Building the Kantorovich potential of three electrons on 10 sites of a triangular lattice

A finite lattice model has three electrons, at most one per site. Along two unit vectors at 60°, the sites are A (3,0), B (1,1), C (2,1), D (3,1), E (0,2), F (1,2), G (2,2), H (3,2), J (1,3), K (2,3):

      A
   B C D
  E F G H
     J K

The screened pair energy 100 exp(−r/3)/r is rounded to w = 72, 32, 26, 16, 12 at squared distances r² = 1, 3, 4, 7, 9. The mean occupations are ρ = A 0.2, B 0.2, C 0.4, D 0.4, E 0.2, F 0.4, G 0.4, H 0.2, J 0.4, K 0.2. A plan is a mixture of configurations (lists of occupied sites) with these means, and V is the least mean repulsion of any plan. No quantum state with these occupations has less.

The pair energies are
   B  C  D  E  F  G  H  J  K
A 32 72 72 16 26 32 26 16 16
B    72 26 72 72 32 16 26 16
C       72 32 72 72 32 32 26
D          16 32 72 72 26 32
E             72 26 12 32 16
F                72 26 72 32
G                   72 72 72
H                      32 72
J                         72

Given any potential u on the sites, call a configuration's repulsion minus its sum of u its net energy. If c is the lowest of the 120 net energies, averaging gives V ≥ c + Σ u_i ρ_i. Start from the Hartree potential Σ_{j≠i} w_ij ρ_j, rounded: u = A 105, B 118, C 146, D 124, E 94, F 145, G 162, H 119, J 116, K 118. The lowest is AFK, with c = 74 − 105 − 145 − 118 = −294, so V ≥ −294 + 388 = 94.

If every lowest configuration has at most k electrons in a set S, but ρ(S) > k, raising u on S by δ gains δ(ρ(S) − k), until a fuller configuration ties. Each step scans many sets for an S with a large gain. It lists the configurations that are lowest, then one that ties with them soonest and its present net energy.
1. S = CDEGHJ has ρ = 2 but gets none from AFK. AFH has 1 there, at 78 − 105 − 145 − 119 = −291, so δ = 3. Now u = (105, 118, 149, 127, 97, 145, 165, 122, 119, 118), c = −294, V ≥ 100.
2. S = BCDEFGJ has ρ = 2.4 but gets at most 2 from AFH, AFK, CHJ, DFK. BDJ has 3 there, at 78 − 118 − 127 − 119 = −286, so δ = 8. Now u = (105, 126, 157, 135, 105, 153, 173, 122, 127, 118), c = −310, V ≥ 103.2.
3. S = FGJ has ρ = 1.2 but gets 1 from BDJ, CHJ, DFK. AFG has 2 there, at 130 − 105 − 153 − 173 = −301, so δ = 9. Now u = (105, 126, 157, 135, 105, 162, 182, 122, 136, 118), c = −319, V ≥ 105.
4. S = CDG has ρ = 1.2 but gets 1 from AFG, BDJ, CHJ, DFK. CEG has 2 there, at 130 − 157 − 105 − 182 = −314, so δ = 5. Now u = (105, 126, 162, 140, 105, 162, 187, 122, 136, 118), c = −324, V ≥ 106.

The lowest configurations can now be mixed into ρ, and such a plan attains the bound:
probability | configuration | repulsion | sum of u
0.2 | AFG | 26 + 32 + 72 = 130 | 454
0.2 | BDJ | 26 + 26 + 26 = 78 | 402
0.2 | CEG | 32 + 72 + 26 = 130 | 454
0.2 | CHJ | 32 + 32 + 32 = 96 | 420
0.2 | DFK | 32 + 32 + 32 = 96 | 420
Hence V = 0.2·130 + 0.2·78 + 0.2·130 + 0.2·96 + 0.2·96 = 106, which is 88.16 below the mean field, Σ_{i<j} w_ij ρ_i ρ_j = 194.16. Relative to that 88.16, the gap was 14% initially, 6.8% after step 1, 3.2% after step 2 and 1.1% after step 3.

A state with this density exceeds V by its mean net energy above c. The next configurations are AEG (1 above), BDG (1 above), ABG (2 above), BGJ (5 above), DEG (6 above) and CFH (8 above). So any state with this density, quantum or classical, whose repulsion is at most 106.1 has at least 90% of its probability on the five lowest ones.